Ground-state energy in 16 dimensions of jellium with the Riesz repulsion 1/r²

Identical classical particles lie in 16 dimensions at mean density 1, with the pair energy v(r) = 1/r². A uniform neutralizing background removes the k = 0 Fourier component. Bound e₀, the infimum of the energy per particle e over all periodic configurations, with any cell and any number of particles in it.

Bounds are rounded outwards (lower ones down, upper ones up). Gaps come from the printed bounds, and shares of the slack are rounded so that they add up.

The potential is a mixture of Gaussians, v = ∫ exp(−τr²) dμ with dμ = dτ. Each is positive and has a positive transform, so it contributes at least the larger of 0 and [(π/τ)⁸ − 1]/2, before the background is subtracted. So split v at τ = π into the narrow part s = exp(−πr²)/r² and the wide part w, with ŵ(k) = ∫₀^π (π/τ)⁸ exp(−π²k²/τ) dμ. Poisson summation gives
e = b + ½ Σ n s(r) + ½ Σ m ŵ(k),
where n is the mean number of partners at distance r, m ≥ 0 is the Bragg intensity at |k| > 0 (1 for each reciprocal vector of a lattice), and transforms use exp(−2πik·x). Both sums are nonnegative, as in Onsager's argument, so e₀ ≥ b = [−ŝ(0) − w(0)]/2 ≈ (−0.4488 − 3.14159)/2, which rounds down to −1.79520.

Crystals, with both sums taken over all shells and their tails bounded:
crystal | first two r (n) | ½ Σ n s | first two k (m) | ½ Σ m ŵ | e, at most
Barnes–Wall | 1.682 (4320), 2.06 (61440) | 0.1184 | 1.682 (4320), 2.06 (61440) | 0.2640 | −1.4128
D₁₆⁺ | 1.414 (480), 2 (61920) | 0.2517 | 1.414 (480), 2 (61920) | 0.8356 | −0.7079
D₁₆* | 1.044 (32), 1.477 (480) | 0.6298 | 1.354 (480), 1.915 (29152) | 1.7348 | 0.5694
D₁₆ | 1.354 (480), 1.915 (29152) | 0.45249 | 1.044 (32), 1.477 (480) | 6.57325 | 5.2306
ℤ¹⁶ | 1 (32), 1.414 (480) | 0.99092 | 1 (32), 1.414 (480) | 12.43401 | 11.6298

The sums can't both be small. For any radial Schwartz function g, Σ n g(r) − Σ m ĝ(k) = ĝ(0) − g(0), so g ≤ s and ĝ ≥ −ŵ give Cohn and Kumar's bound e₀ ≥ b + [ĝ(0) − g(0)]/2. One shell, the same in r and k, satisfies this identity for every cubic in x = πr² times e⁻ˣ if x² − 15x + 45 = 0 and n = m = eˣ/((1/4)x − 1). The larger root is x = 10.85, so r = 1.8588 and n = 30199. A cubic can thus gain at most (30199/2)(5.593×10⁻⁶ + 1.081×10⁻⁵), which rounds up to 0.248. With x = πr² and y = πk², the transform takes x, x², x³ times e⁻ˣ to 8 − y, 72 − 18y + y², 720 − 270y + 30y² − y³ times e⁻ʸ. So
g = (−0.422 − 0.0241x + 0.0239x² − 0.00145x³) e⁻ˣ has
ĝ = (0.062 − 0.0146y − 0.0196y² + 0.00145y³) e⁻ʸ.
Interval arithmetic proves both inequalities for this pair, which gains 0.242: e₀ ≥ −1.56.

Optimized polynomials, verified in the same way. Gaps are relative to the correlation energy, 1.413, by which the upper bound undercuts the 0 of uncorrelated particles. The shells (uncertified) are the first with a weight over 0.001 in the relaxed optimum, the cheapest n, m ≥ 0 that obey Poisson's formula to that degree. No configuration need have them.
degree | r (n) | k (m) | lower bound | gap | seconds
3 | 1.859 (3.02×10⁴) | 1.859 (3.02×10⁴) | −1.548 | 9.6% | 0.03
7 | 1.778 (1.29×10⁴), 2.38 (1.07×10⁶) | 1.778 (1.29×10⁴), 2.38 (1.06×10⁶) | −1.4853 | 5.1% | 0.05
11 | 1.753 (9825), 2.288 (4.75×10⁵) | 1.753 (9825), 2.288 (4.75×10⁵) | −1.4659 | 3.8% | 0.06
19 | 1.741 (8620), 2.243 (3.16×10⁵) | 1.741 (8620), 2.243 (3.16×10⁵) | −1.4572 | 3.1% | 0.08
31 | 1.739 (8438), 2.235 (292848) | 1.74 (8438), 2.235 (292851) | −1.4564 | 3.1% | 0.1
So −1.4564 ≤ e₀ ≤ −1.4128.

On the Barnes–Wall crystal, the slack n (s − g)/2 or m (ŵ + ĝ)/2 of the last g is shared as 12.9% at r = 1.682, 23.3% at r = 2.06, 6.6% at r = 2.378, 19.4% at k = 1.682, 27.3% at k = 2.06, 7.1% at k = 2.378 and 3.4% farther out.